Band bottom of a base-centred orthorhombic array of quantum dots with space group Cmcm

A particle in the infinite continuum has H = −∇²/(4π²) + V. The cell is spanned by perpendicular vectors of lengths 1, 1.25 and 1.5, with the extra translation (1/2, 1/2, 0). With centres in fractional coordinates, V = −2 in cubes of side 0.46 (parallel to the axes) centred at (0, 0.45, 1/4) and (0, 0.55, 3/4); and V = 0 elsewhere. Bound its least energy E₀.

Bounds are rounded outwards (lower ones down, upper ones up), and each term in a sum's upper bound is rounded up. Percentage widths come from the printed numbers.

The cubes fill f = 4×0.46³/1.875 ≈ 0.20765013 of the cell. So ⟨V⟩ ≈ −0.4153003, its variance is σ² ≈ 0.6581, and −2 ≤ E₀ ≤ −0.415. Wave vectors are listed in the reciprocal basis, so exp(2πi G·r) is periodic for integers G = (h, j, l) with h + j even, and |G|² = h² + 0.64j² + (4/9)l². The ground state is periodic, and every wave but the constant has kinetic energy t = |G|² ≥ 4/9. Temple's bound fails, since 4/9 − 2 doesn't exceed ⟨V⟩. Capping all those t at 4/9 lowers H to 4/9 + V minus 4/9 times the projector on the constant. So E is a lower bound if 4/9 + V − E is positive, with harmonic mean at least 4/9. At E = −1.667 that mean is 1/(0.20765013/(4/9 − 0.333) + 0.79234987/(4/9 + 1.667)) ≈ 0.4467.

The Fourier coefficients are V(G) = V f F S, where F is the product of sin x/x at x = π × side × each Cartesian component of G, and S is the mean of exp(−2πi G·r) over the centres. Let w sum |V(G)|² over a set of equivalent G, so that by Parseval the w total σ². Among the first shells, it vanishes for (0, 0, 1) and (0, 0, 3). Off the constant, H ≥ t − 2, so by the Schur complement any E below −14/9 with Σ w/(t − 2 − E) ≤ ⟨V⟩ − E is a lower bound. Try E = −1.556, with F and w calculated from unrounded values:

G | count | t | F | S | w | w/(t − 0.444) ≤
(1, 1, 0) | 4 | 1.64 | 0.543 | −0.951 | 0.18432 | 0.1542
(0, 0, 2) | 2 | 16/9 | 0.486 | −1 | 0.08162 | 0.0612
(1, 1, 1) | 8 | 469/225 | 0.463 | −0.309 | 0.0283 | 0.0173
(0, 2, 0) | 2 | 2.56 | 0.319 | 0.809 | 0.0230 | 0.0109
(0, 2, 1) | 4 | 676/225 | 0.272 | 0.588 | 0.0176 | 0.0069
(1, 1, 2) | 8 | 769/225 | 0.264 | 0.951 | 0.08723 | 0.0294
(2, 0, 0) | 2 | 4 | 0.086 | 1 | 0.00255 | 0.0008

The remaining 0.2335, or 35% of σ², has t ≥ 976/225 and adds at most 0.0600. The total, 0.3407, is under ⟨V⟩ − E ≥ 1.1406, so E₀ ≥ −1.556, which beats −1.667.

Now keep all waves below t = Λ, and write [g] for a function's matrix in them. Schur's bound subtracts ([V²] − [V]²)/(Λ − 2 − E) from [V]. Capping the kinetic energy at Λ replaces [V] by [1/(Λ + V − E)]⁻¹ − Λ + E, since a positive g is at least [1/g]⁻¹. Either way, E is a lower bound if t plus that matrix has no eigenvalue below E.

waves | Λ | Ritz (upper) | Schur | capped | width/(⟨V⟩ − E₀) | time
1 | 4/9 | −0.41 | −1.98 | −1.67 | 387% | 3 ms
17 | 2.56 | −0.61 | −1.06 | −0.89 | 86% | 4 ms
43 | 5.64 | −0.724 | −0.795 | −0.781 | 18% | 5 ms
157 | 11.4 | −0.735 | −0.758 | −0.755 | 6.1% | 27 ms
399 | 21.9 | −0.7393 | −0.7471 | −0.7468 | 2.3% | 0.2 s
983 | 40.3 | −0.7410 | −0.7439 | −0.7438 | 0.86% | 2.2 s

So −0.7438 ≤ E₀ ≤ −0.7410. The table's percentages take ⟨V⟩ − E₀ as 0.3256997. From 157 waves on, the width falls about as Λ^−1.6. The Ritz state has kinetic energy 0.39, and 57% of its weight in the cubes, which fill 21%.

Second-order perturbation theory has Σw/t ≈ 0.1124 + 0.0459 + 0.0136 + 0.0090 + 0.0059 + 0.0255 + 0.0006, plus at most 0.0539. Its energy, in [−0.683, −0.628], is provably too high.

At other strengths:

V scaled by | ⟨V⟩ | capped, one wave | E₀ from 399 waves
−1 | 0.415 | 0.077 | [0.2614, 0.2650]
0.25 | −0.104 | −0.245 | [−0.1200, −0.1195]
1 | −0.415 | −1.667 | [−0.7468, −0.7393]
4 | −1.661 | −7.653 | [−5.790, −5.732]